Closed-form bounds for a C₂₃H₁₇ radical with four hexagons in the Hubbard model

The molecule is C₂₃H₁₇, with the SMILES C=Cc1ccc2cc([CH]c3ccccc3)c3ccccc3c2c1. Its 23 carbons, numbered in that order, have one π orbital each, and the 26 bonds are 1–2–…–15, 16–17–…–23, 3–23, 6–22, 8–16, 10–15 and 16–21. The Hamiltonian is H = −t Σ hᵢⱼ + U Σ nᵢ↑nᵢ↓, where hᵢⱼ = Σσ (c†ᵢσ cⱼσ + h.c.) hops along a bond. Here t = 1 and U = 3, so energies are in units of t.

We bracket E₀, the lowest energy of this finite lattice model with 23 π electrons, from the bond graph and its spectrum. Working figures are rounded, while bounds come from interval arithmetic.

Bounds are rounded outwards (lower ones down, upper ones up), and working figures to the nearest. Gaps and percentages come from the printed bounds, and a percentage after “at least” is rounded down.

The graph is bipartite, with the 12 atoms 1, 3, 5, 7, 9, 11, 13, 15, 16, 18, 20 and 22 on one sublattice and 11 on the other, so by Lieb's theorem the ground state has spin 1/2. Its adjacency matrix A has one zero eigenvalue, and the others are ±x, where y = x² solves y¹¹ − 26y¹⁰ + 289y⁹ − … − 315 = 0. So x = 2.4944, 2.1548, 2.0306, 1.7183, 1.5263, 1.2749, 1.1658, 1, 0.8777, 0.7710 and 0.6165. Dropping the repulsion gives E₀ ≥ −2Σx ≥ −31.261.

At half filling the repulsion equals 1.5Σ(nᵢ − 1)². Give each atom all of its repulsion and half of each hop. Its d neighbours act as one orbital with hopping √d/2, so that star's lowest energy is 0.75 − √(0.5625 + d). With one of degree 1, 15 of degree 2 and seven of degree 3, E₀ ≥ −0.5000 − 15×0.8508 − 7×1.1375 = −21.2245.

Langer and Mattis's bound splits H − 17.25 by spin, into two copies of Tσ + 0.75Σsᵢ(nᵢσ − ½), where Tσ is one spin's hopping and sᵢ = 2nᵢ,−σ − 1 = ±1 is conserved. With s the diagonal matrix of those signs, each is at least −½tr√(A² + 0.5625 − 0.75(As + sA)). Changing sign on one sublattice reverses only the last term, so by concavity it can be dropped:
E₀ ≥ 17.25 − tr√(A² + 0.5625) ≈ 17.25 − 2(2.6047 + 2.2816 + 2.1647 + 1.8748 + 1.7006 + 1.4791 + 1.3862 + 1.2500 + 1.1545 + 1.0756 + 0.9709) − 0.75 = −19.3854, and the certified bound is E₀ ≥ −19.386.

Counting closed walks avoids the eigenvalues. From tr A² = 52, Jensen's inequality gives E₀ ≥ 17.25 − 23√(52/23 + 0.5625) ≥ −21.397. The graph has 26 bonds, 36 two-bond paths, 50 three-bond paths, seven three-armed stars and four 6-cycles, so tr A⁴ = 2×26 + 4×36 = 196 and tr A⁶ = 2×26 + 12×36 + 6×50 + 12×7 + 12×4 = 916. The Gauss rule with these moments of y = x² has nodes at the roots of 451y² − 2719y + 2304, 1.0199 and 5.0089, with weights 15.8448 and 7.1552. It can only overestimate √(y + 0.5625), whose fourth derivative is negative, so E₀ ≥ −19.571, which recovers 91% of the 2.011 that Jensen lost.

For upper bounds, let the two spins fill the negative levels of −A with opposite staggered potentials ±Δ. At Δ = 0.9, with ω = √(x² + Δ²), each eigenvalue ±x contributes −x²/ω to the hopping energy and Δ/ω to the total staggered moment.

x | eigenvalues | ω | x²/ω | Δ/ω
2.4944 | 2 | 2.652 | 2.346 | 0.339
2.1548 | 2 | 2.335 | 1.989 | 0.385
2.0306 | 2 | 2.221 | 1.857 | 0.405
1.7183 | 2 | 1.940 | 1.522 | 0.464
1.5263 | 2 | 1.772 | 1.315 | 0.508
1.2749 | 2 | 1.561 | 1.041 | 0.577
1.1658 | 2 | 1.473 | 0.923 | 0.611
1.0000 | 2 | 1.345 | 0.743 | 0.669
0.8777 | 2 | 1.257 | 0.613 | 0.716
0.7710 | 2 | 1.185 | 0.502 | 0.759
0.6165 | 2 | 1.091 | 0.348 | 0.825
0.0000 | 1 | 0.900 | 0.000 | 1.000

The hopping energy is −26.398, and the moment per atom is m = 0.5877. Each atom's double occupancy is (1 − mᵢ²)/4, and uneven moments only lower the total, so this spin-density wave's repulsion is at most 17.25(1 − m²) ≈ 11.292, and E₀ ≤ −15.105. A self-consistent unrestricted determinant reaches −15.172, with |n↑ − n↓| = 0.77 (1), 0.67 (9), 0.63 (7), 0.62 (2), 0.61 (23), 0.60 (5), 0.59 (4, 11, 15), 0.58 (17, 20), 0.57 (13), 0.56 (12, 14, 18, 19), 0.49 (3, 8), 0.48 (22) and 0.47 (6, 10, 16, 21) on the atoms in brackets.

A product of singlets puts the six-electron ground state on the hexagons {3, 4, 5, 6, 22, 23}, {10, 11, 12, 13, 14, 15} and {16, 17, 18, 19, 20, 21} (at most −4.4333 each) and the two-electron one on 1–2 and 8–9 (1.5 − √6.25 = −1.0000 each), and leaves one electron on atom 7. The other six bonds average to zero, so E₀ ≤ −15.299.

With the product of singlets, −19.386 ≤ E₀ ≤ −15.299, a gap of 27% of that state's binding energy from separate atoms. A matrix-product state of bond dimension 200 reaches −17.617, so at least 56% of that gap is on the upper side. Redoing the closed-form constructions at other U gives:

U | E₀ ≥ | ≤ spin-density wave | ≤ product of singlets | gap to the best of these
0.5 | −28.656 | −28.390 | −25.356 | 0.94%
1 | −26.332 | −25.527 | −22.926 | 3.2%
2 | −22.444 | −19.868 | −18.700 | 13%
4 | −16.956 | −11.960 | −12.662 | 34%
8 | −10.967 | −6.353 | −7.088 | 55%
16 | −6.164 | −3.230 | −3.673 | 68%